Stability against breakup of charges (−2, −2, +3, +2) of masses (3, 3, 2, 1) in a plane

Four point charges move in a continuous plane, with H = Σ pᵢ²/2mᵢ + Σᵢ<ⱼ qᵢqⱼ/rᵢⱼ and ħ = 1. Particles 1 to 4 have charges −2, −2, +3, +2 and masses 3, 3, 2, 1. E is the bottom of the spectrum, at zero total momentum, with identical particles symmetric in space. Labels such as 13 name groups of particles. Is there a bound state, and by how much?

All bounds are rounded outwards (lower ones down, upper ones up), with T and the required −V rounded up. Percentages come from the printed numbers and, except the first trial function's, are rounded down.

By the HVZ theorem the continuum starts at the lowest breakup into two fragments. A trial energy proves binding only against lower bounds on those. A fragment with no attraction counts as 0, and a pair with attraction −g/r and ν = 1/mᵢ + 1/mⱼ has −2g²/ν. Triples are bounded below by a verified local energy (Barta) or by their pairs. Upper bounds come from Gaussians or from their own breakups. Rounded outwards:
13, 23: g = 6, ν = 5/6, energy −86.4
14, 24: g = 4, ν = 4/3, energy −24
123: [−119.377, −118.659], at least 37% below its pair 13
124: [−27.859, −27.690], at least 15% below its pair 14
134, 234: [−86.523, −86.400], not shown to be below its pair 13

The breakups, up to symmetry, are:
fragments | their charges | energy
123 + 4 | −1, +2 | [−119.377, −118.659]
13 + 24 | +1, 0 | −110.4
134 + 2 | +3, −2 | [−86.523, −86.400]
124 + 3 | −2, +3 | [−27.859, −27.690]
12 + 34 | −4, +5 | 0
The lowest is 123 + 4. If the lowest breakup has oppositely charged fragments, their 1/r tail binds them. So it's enough to get below the breakups whose fragments aren't oppositely charged, which lie at or above −110.400 (13 + 24). The fragments 123 + 4 already do, so the system is bound whatever a trial function gives.

A first trial function is exp(−Σ aᵢⱼrᵢⱼ²), with a₁₃ = a₂₃ = 47, a₁₄ = a₂₄ = 2.5 and the rest zero. Its kinetic energy is Σaν ≈ (2 × 47 × 5/6 + 2 × 2.5 × 4/3) ≈ 85.0. Each ⟨1/r⟩ is √(2π/Ω), where Ω is the pair's resistance in a network of conductances aᵢⱼ: Ω₁₂ = 0.04040, Ω₁₃ = Ω₂₃ = 0.02074, Ω₁₄ = Ω₂₄ = 0.2101, Ω₃₄ = 0.2106. The potential energy is 4 × 12.47 − 12 × 17.41 − 8 × 5.469 + 6 × 5.462 ≈ −170.0. The total, about −85.0, is 29% short of −119.377.

Sums of such Gaussians, symmetrized and with every aᵢⱼ locally optimized as a random search adds terms, under a growing cap on their widths, give in ball arithmetic the upper bounds U. Margins are relative, and rounded down.
Gaussians | U | margin below −119.377 | below −118.659 (no proof) | seconds
1 | −101.2 | −15.3% | −14.8% | 0.02
3 | −120.4 | 0.856% | 1.46% | 0.05
8 | −126.8 | 6.21% | 6.86% | 0.2
20 | −129.012 | 8.07% | 8.72% | 0.7
60 | −129.472 | 8.45% | 9.11% | 2.0
200 | −129.508 | 8.48% | 9.14% | 9.8

U first passes −119.377 with three Gaussians. The system is bound, by at least 10.1. A separate splitting of H into triples gives E ≥ −142.16, so the binding energy is at most 23.6.

In the last trial state (⟨1/r⟩ is rounded so as to raise the energy, and ⟨r⟩ is uncertified):
pairs | qᵢqⱼ | ⟨1/r⟩ | ⟨r⟩ | ⟨r⟩ of the pair alone
12 | +4 | 12.161 | 0.129 | –
13, 23 | −6 | 23.321 | 0.0922 | 0.0694
14, 24 | −4 | 8.4603 | 0.231 | 0.167
34 | +6 | 6.6467 | 0.245 | –
Its potential energy is thus V ≤ −259.01, and its kinetic energy is found to be T ≤ 78.808/m₁ + 78.808/m₂ + 129.02/m₃ + 12.463/m₄. For other masses the same state, best dilated, gives E ≤ −V²/(4T). That proves binding if it's below each breakup whose fragments don't have opposite charges, since a 1/r tail binds any that do. For example:
change | T | E ≤ | those breakups ≥ | verdict
m₁ × 0.8 | 136.08 | −123.24 | −108.99 (14 + 23) | bound
m₁ × 1.25 | 124.26 | −134.97 | −117.92 (13 + 24) | bound
m₃ × 0.8 | 145.64 | −115.15 | −99.14 (13 + 24) | bound
m₃ × 1.25 | 116.61 | −143.82 | −122.19 (13 + 24) | bound
m₄ × 0.8 | 132.63 | −126.45 | −106.62 (13 + 24) | bound
m₄ × 1.25 | 127.02 | −132.03 | −114.64 (13 + 24) | bound
m₁ and m₂ × 0.8 | 142.65 | −117.57 | −101.14 (13 + 24) | bound
m₁ and m₂ × 1.25 | 119.01 | −140.92 | −119.18 (13 + 24) | bound
At the original masses it's enough that −V ≥ 248.70 > √(4 × 129.52 × 119.377). The repulsions add up to at most 88.53 and can only raise thresholds, so they could all be 11% stronger.